Temple and Schur bounds for Cr₄Fe as a 5-site fragment of the face-centred cubic lattice

Sites 1, 2, 3, 5 are Cr³⁺ (s = 3/2); site 4 is Fe³⁺ (s = 5/2). H = Σ J Sᵢ·Sⱼ over 5 bonds (model values, cm⁻¹):
J = 11 on 1–3
J = 10 on 2–4, 3–4, 4–5
J = 8 on 1–4
Bound E(S), the lowest energy of total spin S, and find the ground state's spin.

Bounds are rounded outwards (lower ones down, upper ones up), and the squared elements w and the terms of Schur's sum are rounded up. Errors and differences come from the printed numbers.

With S(…) summing spins, H is H₀ = 11 S₁·S₃ + 10 S(1,2,3,5)·S₄ plus V = −2 S₁·S₄. If S(1,3), S(1,3,5) and S(1,2,3,5) have spins a, b and c, H₀ has Kambe's levels ε = 5.5 a(a+1) − 5 c(c+1) + 5 S(S+1) − 85. Also −2 S₁·S₄ ≥ −2×(3/2)×(5/2) = −7.5.

By Weyl, a sector's nth level is at least its nth ε − 7.5; ρ is this bound for n = 2. Its first Kambe state has ⟨H⟩ = η ≥ E, where each bond of V adds J × projection factors × the dot product of the groups it joins. V's squared elements w to other states follow from 6j symbols, and only nonzero ones are listed. Temple gives E ≥ η − Σw/(ρ − η) if η < ρ. The Schur complement gives E ≥ L if L < ρ and Σ w/(ε − 7.5 − L) ≤ η − L.

S = 5/2, 43 multiplets: (a, b, c) = (2, 7/2, 5) at ε = −158.25, (1, 5/2, 4) at −130.25, (3, 7/2, 5) at −125.25, (3, 9/2, 5) at −125.25, …
  η = −158.25 − 2×(1/5)×(−15) = −152.25, and ρ = −137.75.
  To (1, 5/2, 4) at −130.25: w = 2²×11/6 < 7.334
  To (3, 7/2, 5) at −125.25: w = 2²×3/4 = 3
  To (3, 9/2, 5) at −125.25: w = 2²×3/8 = 1.5
  To (2, 5/2, 4) at −108.25: w = 2²×55/168 < 1.31
  To (2, 7/2, 4) at −108.25: w = 2²×11/84 < 0.5239
  To (3, 5/2, 4) at −75.25: w = 2²×11/1344 < 0.03274
  To (3, 7/2, 4) at −75.25: w = 2²×11/1008 < 0.04366
  To (3, 9/2, 4) at −75.25: w = 2²×1/576 < 0.006945
  Temple: E ≥ −152.25 − 13.751245/14.5 ≥ −153.199.
  Schur: L = −153.004 works, as 7.334/15.254 + 3/20.254 + 1.5/20.254 + 1.31/37.254 + 0.5239/37.254 + 0.03274/70.254 + 0.04366/70.254 + 0.006945/70.254 ≤ 0.4808 + 0.1482 + 0.0741 + 0.0352 + 0.0141 + 0.0005 + 0.0007 + 0.0001 = 0.7537 ≤ 0.754.

S = 3/2, 36 multiplets: (a, b, c) = (1, 5/2, 4) at ε = −155.25, (2, 5/2, 4) at −133.25, (2, 7/2, 4) at −133.25, (0, 3/2, 3) at −126.25, …
  η = −155.25 − 2×(1/8)×(−25/2) = −152.125, and ρ = −140.75.
  To (2, 5/2, 4) at −133.25: w = 2²×1125/448 < 10.045
  To (2, 7/2, 4) at −133.25: w = 2²×225/224 < 4.0179
  To (0, 3/2, 3) at −126.25: w = 2²×675/448 < 6.0268
  To (1, 3/2, 3) at −115.25: w = 2²×81/448 < 0.72322
  To (1, 5/2, 3) at −115.25: w = 2²×81/1792 < 0.18081
  To (2, 3/2, 3) at −93.25: w = 2²×27/560 < 0.19286
  To (2, 5/2, 3) at −93.25: w = 2²×729/15680 < 0.18597
  To (2, 7/2, 3) at −93.25: w = 2²×9/1568 < 0.02296
  Temple: E ≥ −152.125 − 21.39552/11.375 ≥ −154.006.
  Schur: L = −153.564 works, as 10.045/12.814 + 4.0179/12.814 + 6.0268/19.814 + 0.72322/30.814 + 0.18081/30.814 + 0.19286/52.814 + 0.18597/52.814 + 0.02296/52.814 ≤ 0.78391 + 0.31356 + 0.30417 + 0.02348 + 0.00587 + 0.00366 + 0.00353 + 0.00044 = 1.43862 ≤ 1.439.

S = 7/2, 40 multiplets: (a, b, c) = (3, 9/2, 6) at ε = −150.25, (2, 7/2, 5) at −123.25, (1, 5/2, 4) at −95.25, (3, 7/2, 5) at −90.25, …
  η = −150.25 − 2×(1/4)×(−35/2) = −141.5, and ρ = −130.75.
  To (2, 7/2, 5) at −123.25: w = 2²×455/352 < 5.171
  To (3, 7/2, 5) at −90.25: w = 2²×455/1056 < 1.724
  To (3, 9/2, 5) at −90.25: w = 2²×455/2112 < 0.8618
  Temple: E ≥ −141.5 − 7.7568/10.75 ≥ −142.222.
  Schur: L = −142.018 works, as 5.171/11.268 + 1.724/44.268 + 0.8618/44.268 ≤ 0.459 + 0.039 + 0.0195 = 0.5175 ≤ 0.518.

Diagonalization certifies −152.74498 ≤ E(5/2) ≤ −152.74497. Errors from that upper end, relative to η − E ≈ −152.25 + 152.74497 = 0.49497, with Schur and Ritz keeping the lowest Kambe states exactly:
  Weyl: ≥ −165.75 (2627%)
  Temple: ≥ −153.199 (92%)
  1 state: ≥ −153.004 (52%), ≤ −152.25 (100%)
  2 states: ≥ −152.849 (21%), ≤ −152.545 (40%)
  4 states: ≥ −152.766 (4.2%), ≤ −152.673 (15%)
  6 states: ≥ −152.74547 (0.10%), ≤ −152.7398 (1.0%)
  9 states: ≥ −152.74499 (<0.01%), ≤ −152.74489 (0.016%)

For other spins Weyl gives E(1/2) ≥ −148.75 from (0, 3/2, 3), E(9/2) ≥ −112.75 from (3, 9/2, 6), E(11/2) ≥ −57.75 from (3, 9/2, 6), and no less for the rest. That leaves S = 3/2 and 5/2 open. With every sector diagonalized, E(3/2) ≤ −153.0198 and any other spin has E ≥ −152.74498, so 3/2 is lowest, by at least 0.27482 cm⁻¹.